Delsarte–Yudin and Cohn–Woo three-point bounds for 68 particles on the sphere S⁷ with the inverse-cube repulsion 1/r³

N = 68 classical particles lie on the unit sphere in ℝ⁸, and r is the chord between two. The energy E sums 1/r³ over all 2278 pairs, and E₀ is its minimum.

Bounds are rounded outwards (lower ones down, upper ones up). The percentages that pairs and triples leave or close come from the printed bounds, and shares of the slack are rounded so that they add up.

With t = x·y = 1 − r²/2, a pair has f(t) = 1/(2 − 2t)^(3/2). The zonal polynomials of S⁷ are P₁ = t, P₂ = (8t² − 1)/7, P₃ = (10t³ − 3t)/7, P₄ = (40t⁴ − 20t² + 1)/21, P₅ = (56t⁵ − 40t³ + 5t)/21, … By the addition theorem, each structure factor S_k = 1 + (1/34) Σ_pairs P_k(t) is a sum of squares. For h = Σ c_k P_k,
E = 2312 c₀ − 34 h(1) + Σ_pairs (f − h) + 34 Σ_(k≥1) c_k S_k,
so E₀ ≥ 2312 c₀ − 34 h(1) if h ≤ f and c₁, c₂, … ≥ 0.

Where should h touch f? The uniform moments are ⟨t^j⟩ = 0, 1/8, 0, 3/80, 0, … If S₁ to S_m vanished, a particle's 67 partners would have Σ t^j = 68⟨t^j⟩ − 1 = −1, 15/2, −1, 31/20, −1, … up to j = m. Rule m, the Gauss or Radau quadrature for these sums, puts w partners at each root t of a polynomial. As f's derivatives are nonnegative, its Hermite interpolant there is an h ≤ f. Each has c_k ≥ 0, and proves E₀ ≥ 34 Σ w f. The last column is the rule's own 1 + Σ w P_(m+1)(t), which no real configuration can make negative. All entries are calculated from the unrounded t and w.
m | polynomial | t (w) | f(t) | lower bound | S_(m+1)
1 | 67t + 1 | −0.015 (67) | 0.3458 | 787 | −8.6
2 | (t + 1)(132t − 13) | −1 (6.92), 0.098 (60.08) | 0.1250, 0.4130 | 873.1 | −8.4
3 | 118t² + 14t − 13 | −0.396 (29.09), 0.278 (37.91) | 0.2142, 0.5761 | 954.4 | −1.2
4 | (t + 1)(130t² + 2t − 13) | −1 (0.89), −0.324 (32.43), 0.309 (33.68) | 0.1250, 0.2321, 0.6150 | 963.96 | 0.24
At m = 5, 60t³ + 70t² − 4t − 7 has a root outside (−1, 1). Rule 4 has S₆ = 3.5, S₇ = 0.018, S₈ = 1.0, S₉ = 0.16, S₁₀ = 2.2, and nothing negative up to k = 18, so by duality those degrees add nothing.

For an explicit h of degree 4, round the nodes to −1, −0.3, −0.3, 0.3, 0.3 (doubled where h is tangent). Calculated unrounded and shown to 5 decimals, f's divided differences are
order 0: 0.125, 0.23853, 0.23853, 0.60368, 0.60368
order 1: 0.16218, 0.27523, 0.60859, 1.2936
order 2: 0.16149, 0.55561, 1.14169
order 3: 0.30317, 0.97681
order 4: 0.51818
h = 0.125 + 0.16218(t + 1) + 0.16149(t + 1)(t + 0.3) + 0.30317(t + 1)(t + 0.3)² + 0.51818(t + 1)(t + 0.3)²(t − 0.3)
= 0.34892 + 0.52068t + 0.75538t² + 0.97681t³ + 0.51818t⁴
= 0.46278 + 0.81372 P₁ + 0.88766 P₂ + 0.68377 P₃ + 0.27205 P₄.
Here f − h = (t + 1)(t + 0.3)²(t − 0.3)² f⁽⁵⁾(ξ)/120 ≥ 0, h(1) = 3.12 and E₀ ≥ 963.8.

Could real particles follow rule 4? Call its shells A, B, C. The polynomials ℓ_a = Σ ℓ_ak P_k that are 1 on shell a and 0 on the others are 0.0283 + 0.0174 P₁ + 0.9891 P₂, 0.4294 − 1.6166 P₁ − 2.046 P₂, 0.5424 + 1.5993 P₁ + 1.0569 P₂. Sums of their products would be uniform averages, so a pair in shell c, at t, would carry 68 Σ ℓ_ak ℓ_bk P_k(t)/n_k − ℓ_a(1)δ_bc − ℓ_b(1)δ_ac triangles with the other sides a and b, where n_k = 1, 8, 35 counts harmonics. The table uses the unrounded t and ℓ, and takes each triangle on one of its sides.
ab on c | Gram determinant | count
AA on A | −4 | −0.117
AB on A | −1.753 | 0.366
AC on A | −0.478 | −0.362
BB on A | −0.42 | −1.545
BC on A | −0.0002 | 33.611
CC on A | −0.381 | 0.433
BB on B | 0.617 | 11.62
BC on B | 0.76 | 19.854
CC on B | 0.643 | 12.909
CC on C | 0.773 | 20.241
The count is negative for AA on A, AC on A and BB on A. The count is positive, although a negative determinant forbids the triangle, for AB on A, BC on A and CC on A.

For three distinct particles x, y, z let u = x·y, v = x·z, p = y·z − uv and q = (1 − u²)(1 − v²). The zonal polynomials of the azimuths about x become Q₀ = 1, Q₁ = p, Q₂ = (7p² − q)/6, Q₃ = (3p³ − pq)/2, Q₄ = (33p⁴ − 18p²q + q²)/16, Q₅ = (143p⁵ − 110p³q + 15pq²)/48, … Averaged over triples, M_k[i, j] = 66⟨u^i v^j Q_k⟩ + ⟨u^(i+j) (1 − u²)^k⟩ is positive semidefinite, by the same addition theorem, and the Gram determinant requires q ≥ p². A semidefinite program adds this up to total degree D, and interval arithmetic verifies its bound.
D | moments | nearest shells t (w) with w > 0.06, uncertified | lower bound | seconds
8 | 40 | −1 (0.9), −0.81 (0.1), −0.32 (32.4), 0.31 (33.6) | 964.14 | 0.5
10 | 66 | −1 (0.8), −0.88 (0.2), −0.33 (27.1), −0.27 (5.4), 0.31 (33.4) | 964.41 | 0.95
12 | 101 | −1 (0.8), −0.56 (1), −0.31 (31.6), 0.11 (0.4), 0.31 (33) | 964.57 | 5.4
14 | 146 | …, −0.59 (0.7), −0.32 (31.4), −0.16 (0.6), 0.13 (0.8), 0.31 (32.7) | 964.67 | 17
16 | 203 | …, −0.44 (0.8), −0.31 (31.3), 0.08 (0.2), 0.22 (1.7), 0.31 (31.7) | 964.69 | 27

The best of 1000 numerical descents has, numerically, 2 kinds of site (36 + 32), with t from −1 to 0.419. Its verified energy gives 964.69 ≤ E₀ ≤ 967.06. Random positions average 1178.6, so the correlation energy (the amount that the upper bound saves) is 211.5. Pairs alone leave 1.5% of the correlation energy. Triples close 5.8% of that at D = 8, 14.5% at D = 10, 19.7% at D = 12, 22.9% at D = 14 and 23.5% at D = 16, leaving 1.1%.

At D = 10 the gain over pairs (uncertified) falls to 83% without M₀, 20% without M₁, 47% without M₂ and 33% without M₃. It stays above 95% without any one of q ≥ p², M₄ and M₅. At D = 16, S₁ to S₆ are 0, 0.00032, 0, 0.034, 0.27, 3.3 in the relaxed optimum (where 0 means under 10⁻⁴) and 0, 0.0097, 0, 0.026, 0.58, 2.8 in the trial. On the trial, the certificate's slack comes from penalized triangles (40%), M₃ (30%), M₂ (18%) and smaller terms (12%). No pair's slack can exceed the gap, so interval bounds on it show that a ground state has every r ≥ 0.43.